Hydrogen in a hard sphere with an electric field

In atomic units and without spin, H = ½p² − 1/r + 0.2z in the continuum ball r < 4, with ψ = 0 at its wall. Enclose E, the lowest level with L_z = 0. Levels are counted within that sector.

Bounds are rounded outwards (lower ones and floors down, upper ones up). Gaps come from the printed numbers.

Split off U = 0.2z, which is at least −0.8 in the ball. The rest separates, and local energies bound its first levels:
level | orbital | at least | with U = −0.8
1 | 1s | −0.4833 | −1.2833
2 | 2p | 0.1435 | −0.6565
3 | 2s | 0.4202 | −0.3798
4 | 3d | 0.6213 | −0.1787
5 | 4f | 1.1430 | 0.3430

Try f = (4 − r)Y(0, 0), where Y(ℓ, m) are normalized spherical harmonics with Condon–Shortley signs.
  zY(0, 0) = r[(√3/3)Y(1, 0)], and ⟨r⟩ = 2.
With ⟨½p²⟩ = 5/16 and ⟨1/r⟩ = 5/8, E ≤ 0.3125 − 0.625 ≤ −0.3125, and the variance is 0.2367. Temple's bound E ≥ ⟨H⟩ − variance/(ρ − ⟨H⟩) needs a floor ρ under level 2 but above ⟨H⟩, and −0.6565 is too low.

To raise it, replace U by sU − 0.8(1 − s), so that every level rises with s. A floor ρ for one level then stays valid at larger s. There, each negative root of (H − ρ)v = μ(H − ρ)²v in a basis gives a floor ρ + 1/μ for one of the levels below (Lehmann). With 105 polynomials, and each s chosen beforehand from their Ritz values:
s | floor used | new floors, from level 1 | seconds, given the matrices
0.6 | 0.3430 for level 5 | −0.8208, −0.2409, 0.1221, 0.2906 | 0.005
0.75 | 0.2906 for level 4 | −0.7110, −0.1506, 0.2460 | 0.004
1 | 0.2460 for level 3 | −0.5338, −0.0053 | 0.004
With ρ = −0.0053 as the floor for level 2, the single function f gives about −0.31250 − 0.2367/0.3072, so E ≥ −1.09. Four orthogonal functions, each normalized, do better:
function | row of H | row of H² | coefficient
(4 − r)Y(0, 0) | −0.3125, 0.3307, 0.2469, 0 | 0.3344, 0.0403, 0.0270, 0.1345 | 10
(4 − r)(r − 2)Y(0, 0) | 0.3307, 0.4375, 0.1633, 0.2108 | 0.0403, 1.0008, 0.2756, 0.5771 | −1
r(4 − r)Y(1, 0) | 0.2469, 0.1633, 0.2188, 0.3147 | 0.0270, 0.2756, 0.3788, 1.0063 | −5
r(4 − r)(r − 5/2)Y(1, 0) | 0, 0.2108, 0.3147, 1.4813 | 0.1345, 0.5771, 1.0063, 4.6519 | 1
That mixture has ⟨H⟩ ≈ −57.1008/127 ≈ −0.4496, ⟨H²⟩ ≈ 39.2855/127 ≈ 0.3093 and variance 0.107, so −0.70 ≤ E ≤ −0.44.

Lehmann's lower bound is Temple's for the best mixture. Here it and Ritz's upper bound use polynomials in r, x, y and z that vanish at the wall, and Δ ≈ 0.528 is the distance to level 2.
degree | functions | Lehmann from −0.0053 | Ritz | gap/Δ | seconds, given the matrices
1 | 1 | −1.09 | −0.31 | 1.5 | 0.003
2 | 3 | −0.76 | −0.48 | 0.53 | 0.003
3 | 6 | −0.63 | −0.52 | 0.21 | 0.003
4 | 10 | −0.5434 | −0.5333 | 0.019 | 0.003
5 | 15 | −0.53426 | −0.53374 | 9.8e-4 | 0.003
7 | 28 | −0.5337660 | −0.5337648 | 2.3e-6 | 0.004
9 | 45 | −0.5337648754 | −0.5337648739 | 2.8e-9 | 0.004
The first floor, −0.6565, is below E itself.

The best function has ⟨z⟩ ≈ −0.534 (f has 0), and its largest weights are 0.91786 on Y(0, 0), 0.07856 on Y(1, 0), 0.00348 on Y(2, 0), 8.9e-5 on Y(3, 0) and 1.4e-6 on Y(4, 0) (uncertified).

Scaling the applied field:
factor | steps in s | level 2's floor before | after | lower | upper
0.1 | 1 | 0.0635 | 0.1414 | −0.483742 | −0.483741
0.3 | 1 | −0.0965 | 0.1255 | −0.487571 | −0.487569
0.7 | 2 | −0.4165 | 0.0597 | −0.507279 | −0.507278
1 | 3 | −0.6565 | −0.0053 | −0.533765 | −0.533764
1.3 | 3 | −0.8965 | −0.0750 | −0.571911 | −0.571910